Classical Heisenberg spins on the Shastry–Sutherland lattice, with J₁, J₂, J₄ and J₅

The infinite Shastry–Sutherland lattice has sites (1,−2), (−2,−1), (2,1), (−1,2), repeated with periods (6,0) and (0,6), with metric R² = x² + y². Each site has a classical unit vector S in three dimensions, and H = Σ J Sᵢ·Sⱼ, counting each pair once, with couplings labelled by symmetry class.

class | R² | example | pairs per site
1 | 8 | (4,−1) to (2,1) | 1/2
2 | 10 | (2,1) to (−1,2) | 2
4 | 32 | (1,−2) to (5,2) | 1/2
5 | 34 | (1,−2) to (−4,1) | 2

Bound the ground-state energy per site, E₀, for (J₁, J₂, J₄, J₅) = (12, −9, 3, 4), (5, −3, 2, −1), (−6, 5, 2, 2) and (3, 1, −1, −1).

Decimal bounds are rounded outwards (lower ones down, upper ones up). The field that saturates the spins is rounded up, and gaps come from the printed bounds.

The Luttinger–Tisza method relaxes |S| = 1 on every site to ⟨|S|²⟩ = 1 on average. The energy is then a quadratic form in Fourier modes, so E₀ ≥ min λ(k), where λ is the lowest eigenvalue of Λ = ½ Σ J e^(ik·r), summed over the separations r from one sublattice to another. Here k·r = ux + vy, and the sublattices are those of (2,1), (1,−2), (−1,2) and (−2,−1). The nonzero upper entries are
Λ₁₂ = Λ₃₄ = (1/2)J₂(e^(i(−u+3v)) + e^(i(−u−3v))) + (1/2)J₅(e^(i(5u+3v)) + e^(i(5u−3v)))
Λ₁₃ = Λ₂₄ = (1/2)J₂(e^(i(3u+v)) + e^(i(−3u+v))) + (1/2)J₅(e^(i(3u−5v)) + e^(i(−3u−5v)))
Λ₁₄ = (1/2)J₁ e^(i(2u−2v)) + (1/2)J₄ e^(i(−4u+4v))
Λ₂₃ = (1/2)J₁ e^(i(−2u−2v)) + (1/2)J₄ e^(i(4u+4v))

Symmetric points of the zone, with some exact eigenvalues, are:
k₁ = (0°, 0°): (J₁ − 4J₂ + J₄ − 4J₅)/2, (−J₁ − J₄)/2 (×2), (J₁ + 4J₂ + J₄ + 4J₅)/2
k₂ = (30°, 0°)
k₃ = (30°, 30°): (−J₁ − J₄)/2 (×2), (J₁ + J₄)/2 (×2)

For (12, −9, 3, 4), in terms of each class's mean C = ⟨Sᵢ·Sⱼ⟩, the energy per site is E = 6C₁ − 18C₂ + (3/2)C₄ + 8C₅ ≥ −67/2. A squared sum of the spins a, b, c, … of a cluster is never negative, and averaging it over the cluster's symmetry images constrains these means. Brackets give the classes of its pairs. Elaborate squares can do better than simple ones, but are listed only where they match the best bound from λ.
On the triangle a (4,−1), b (−1,2), c (1,4) [bc in class 1; ab, ac in 5], L₁ = ⟨|a + b + c|²⟩ = 3 + 2C₁ + 4C₅ ≥ 0.
On the triangle a (2,1), b (−1,2), c (1,4) [bc in 1; ab, ac in 2], L₂ = ⟨|b + c − a|²⟩ = 3 + 2C₁ − 4C₂ ≥ 0.
On the rhombus a (1,−2), b (4,−1), c (2,1), d (5,2) [bc in 1; ab, ac, bd, cd in 2; ad in 4], ⟨|b + c − a − d|²⟩ = 4 + 2C₁ − 8C₂ + 2C₄, so L₃ = 2 + C₁ − 4C₂ + C₄ ≥ 0.
On a (4,−1), b (2,1), c (−1,2), d (1,4) [ab, cd in 1; bc, bd in 2; ac, ad in 5], ⟨|a − b + c + d|²⟩ = 4 − 4C₂ + 4C₅, so L₄ = 1 − C₂ + C₅ ≥ 0. So E + 61/4 = (5/8)L₁ + (13/8)L₂ + (3/2)L₃ + (11/2)L₄ ≥ 0.
In floating point, λ = −15/2, −13.7568, −15/2 at the symmetric points. The least found is −13.7719, at k = (28.9°, 0°). A grid of N steps along each reciprocal period misses at most B(2π/N)²/8, where B sums bounds on Λ's second derivatives in those phases. With B = 137/9, the grids N = 8, 64, 8192 (refined only where needed, in interval arithmetic) have the least λ = −13.7568, −13.7716, −13.7719, and so prove E₀ ≥ −15.0, −13.790, −13.7720, in 0.4 s.
Coplanar spins at azimuth k·r + φ on the site at r (one φ for each sublattice), with k = (0°, −31.1°), φ = (0°, 180°, 9.6°, −170.4°), all at polar angle 90° (as whenever none is given), have C = (−0.31233, 0.49399, 0.41945, −0.45441) and E ≤ −13.7719. So −13.7720 ≤ E₀ ≤ −13.7719. Relative to the size of the upper bound, the gaps were 143% (bonds), 11% (squares) and 0.00073% (Luttinger–Tisza, all from the grid and rounding). The lower bound used only ⟨|S|²⟩ = 1, so it holds for every mode. The uniform mode has eigenvalue −5/2, so at magnetization M, E ≥ −13.7720 + 11.272M², and a field h ≥ 22.55, which adds −hM, saturates the spins.

For (5, −3, 2, −1), E = (5/2)C₁ − 6C₂ + C₄ − 2C₅ ≥ −23/2.
On the sites of L₄, ⟨|c + d − a − b|²⟩ = 4 + 4C₁ − 4C₂ − 4C₅, so L₅ = 1 + C₁ − C₂ − C₅ ≥ 0. So E + 9/2 = (7/6)L₃ + (4/3)L₅ + (1/6)(1 − C₄) + (2/3)(1 − C₅) ≥ 0.
Here λ = −9/2, −5/2, −7/2 at the symmetric points. The least found is −9/2, at k₁.
Collinear spins with k = (0°, 0°), φ = (0°, 0°, 0°, 0°) have C = (1, 1, 1, 1) and E = −9/2. So E₀ = −9/2. The gaps were 156% (bonds) and 0 (squares).

For (−6, 5, 2, 2), E = −3C₁ + 10C₂ + C₄ + 4C₅ ≥ −18.
On (1,−2), (2,1), (5,2) [ab, bc in 2; ac in 4], ⟨|a + 2b + c|²⟩ = 6 + 8C₂ + 2C₄, so L₆ = 3 + 4C₂ + C₄ ≥ 0. So E + 16 = L₆ + 3(1 − C₁) + 6(1 + C₂) + 4(1 + C₅) ≥ 0.
Here λ = −16, −5, −2 at the symmetric points. The least found is −16, at k₁.
Collinear spins with k = (0°, 0°), φ = (0°, 180°, 180°, 0°) have C = (1, −1, 1, −1) and E = −16. So E₀ = −16. The gaps were 13% (bonds) and 0 (squares).

For (3, 1, −1, −1), E = (3/2)C₁ + 2C₂ − (1/2)C₄ − 2C₅ ≥ −6.
On the sites of L₄, ⟨|b + 2c + 2d − a|²⟩ = 10 + 6C₁ + 8C₂ − 8C₅, so L₇ = 5 + 3C₁ + 4C₂ − 4C₅ ≥ 0. So E + 3 = (1/2)L₇ + (1/2)(1 − C₄) ≥ 0.
Here λ = −1, −2.8284, −1 at the symmetric points. The least found is −3, at k = (15°, 15°).
Coplanar spins with k = (0°, 34.6°), φ = (0°, 0°, −159°, −159°) have C = (−0.66653, −0.40175, 0.93606, 0.32221) and E ≤ −2.9157. Noncoplanar spins, optimized in the 32-site cell with periods (12,12), (12,−12) (directions not listed), have C = (−0.60001070, −0.39999596, 1, 0.39999596) and E ≤ −2.9999. So −3 ≤ E₀ ≤ −2.9999. The gaps were 100.01% (bonds) and 0.0033% (squares, at the level of rounding).